Chiral Rabi model with a cross-Kerr term: lowest level of a sector

A doublet (σz = ±1, σ₊ = σ₋† = |↑⟩⟨↓|) couples to untruncated oscillators a and b. In units of a's quantum,
H = a†a + 2b†b + 0.25σz + 0.25a†a b†b + 0.4(aσ₊ + a†σ₋) + 0.4(b†σ₊ + bσ₋).
Enclose the lowest energy E among the states that H connects to |0,0,↓⟩ (no quanta in a, none in b).

Bounds, which may include a small safety margin, are rounded outwards (lower ones down, upper ones up). Gaps, misses and percentage errors come from the printed numbers.

aσ₊ annihilates |0,0,↓⟩, and b†σ₊ and a†σ₋ alternately generate |0,0,↓⟩, |0,1,↑⟩, |1,1,↓⟩, |1,2,↑⟩, |2,2,↓⟩, …. In this chain d(n) = ⟨n|H|n⟩ and β(n) = ⟨n−1|H|n⟩², counting sites from 0.
|j,j,↓⟩: d(2j) = j + 2j − 0.25 + 0.25j² = 0.25j² + 3j − 0.25, β(2j) = 0.16j.
|j,j+1,↑⟩: d(2j+1) = j + 2(j+1) + 0.25 + 0.25j(j+1) = 0.25j² + 3.25j + 2.25, β(2j+1) = 0.16(j+1).
Thus d = −0.25, 2.25, 3, 5.75, 6.75, 9.75, 11, 14.25, … and β = 0, 0.16, 0.16, 0.32, 0.32, 0.48, 0.48, 0.64, ….

For any weight q > 0, a link can lower the energy by at most qψ(n)² + (β/q)ψ(n−1)², by a completed square. So H ≥ diag R, with R(n) = d(n) − q(n) − β(n+1)/q(n+1) and q(0) = 0. The weights q(2j) = 2.5j and q(2j+1) = 2.5(j+1) give
R(2j) = 0.25j² + 3j − 0.25 − 2.5j − 0.064 = 0.25j² + 0.5j − 0.314,
R(2j+1) = 0.25j² + 3.25j + 2.25 − 2.5(j+1) − 0.064 = 0.25j² + 0.75j − 0.314.
So R = −0.314, −0.314, 0.436, 0.686, 1.686, … and E ≥ R(0) = −0.314.

Now keep sites 0 to 3 exact. Beyond site 3, R(n) ≥ R(4) = 1.686 ≥ x = −0.3138, so there the pivots of H − x, eliminated inwards by p(n) = d(n) − x − β(n+1)/p(n+1), are at least q(n). From q(4) = 5, rounding down:
p(3): 6.0638 − 0.32/5 → 5.9998
p(2): 3.3138 − 0.32/5.9998 → 3.2604
p(1): 2.5638 − 0.16/3.2604 → 2.5147
p(0): 0.0638 − 0.16/2.5147 → 0.0001
All are positive, so E ≥ −0.3138. The state ψ = (50, −8, 1) has Σψ² = 2565 and Σdψ² = −625 + 144 + 3 = −478, and the links subtract 2(400√0.16 + 8√0.16) ≥ 326.4, so ⟨H⟩ ≤ (−478 − 326.4)/2565 ≤ −0.3136.

The coupling lowers the level by S = d(0) − E ≈ 0.0636. Each row is a separate certificate, whose pivots keep more digits than the worked ones.
last site kept | lower (pivots) | upper (chain cut there) | gap/S | time
1 | −0.3141 | −0.3124 | 0.027 | 4 ms
2 | −0.313634 | −0.313610 | 3.8e-4 | 6 ms
3 | −0.31362957 | −0.31362935 | 3.5e-6 | 4 ms
4 | −0.3136295083 | −0.3136295068 | 2.4e-8 | 4 ms

The bound −0.314 misses by 0.58% of S, of which 76% is ⟨R⟩ − R(0) and 24% the dropped squares. Uncertified, ⟨a†a⟩ ≈ 3.75e-4, ⟨b†b⟩ ≈ 0.0250 and ⟨σz⟩ ≈ −0.951.

Second-order perturbation theory about site 0 gives −0.25 − 0.16/2.5 ≈ −0.314000, which is too low by 0.58% of S. Fourth order adds (0.16/2.5²)(0.16/2.5 − 0.16/3.25) ≈ 0.000378, and the sum, −0.313622, is too high by 0.012% of S.

With the couplings scaled by λ, new round weights, and the miss and S taken from each row's upper bound:
λ | bound from the least R | E | its miss/S
0.25 | −0.25400000 | [−0.25399853, −0.25399851] | 0.037%
0.5 | −0.2660000 | [−0.2659765, −0.2659764] | 0.15%
1.5 | −0.39400 | [−0.39218, −0.39217] | 1.3%
2 | −0.50600 | [−0.50041, −0.50040] | 2.2%
3 | −0.8260 | [−0.8001, −0.8000] | 4.7%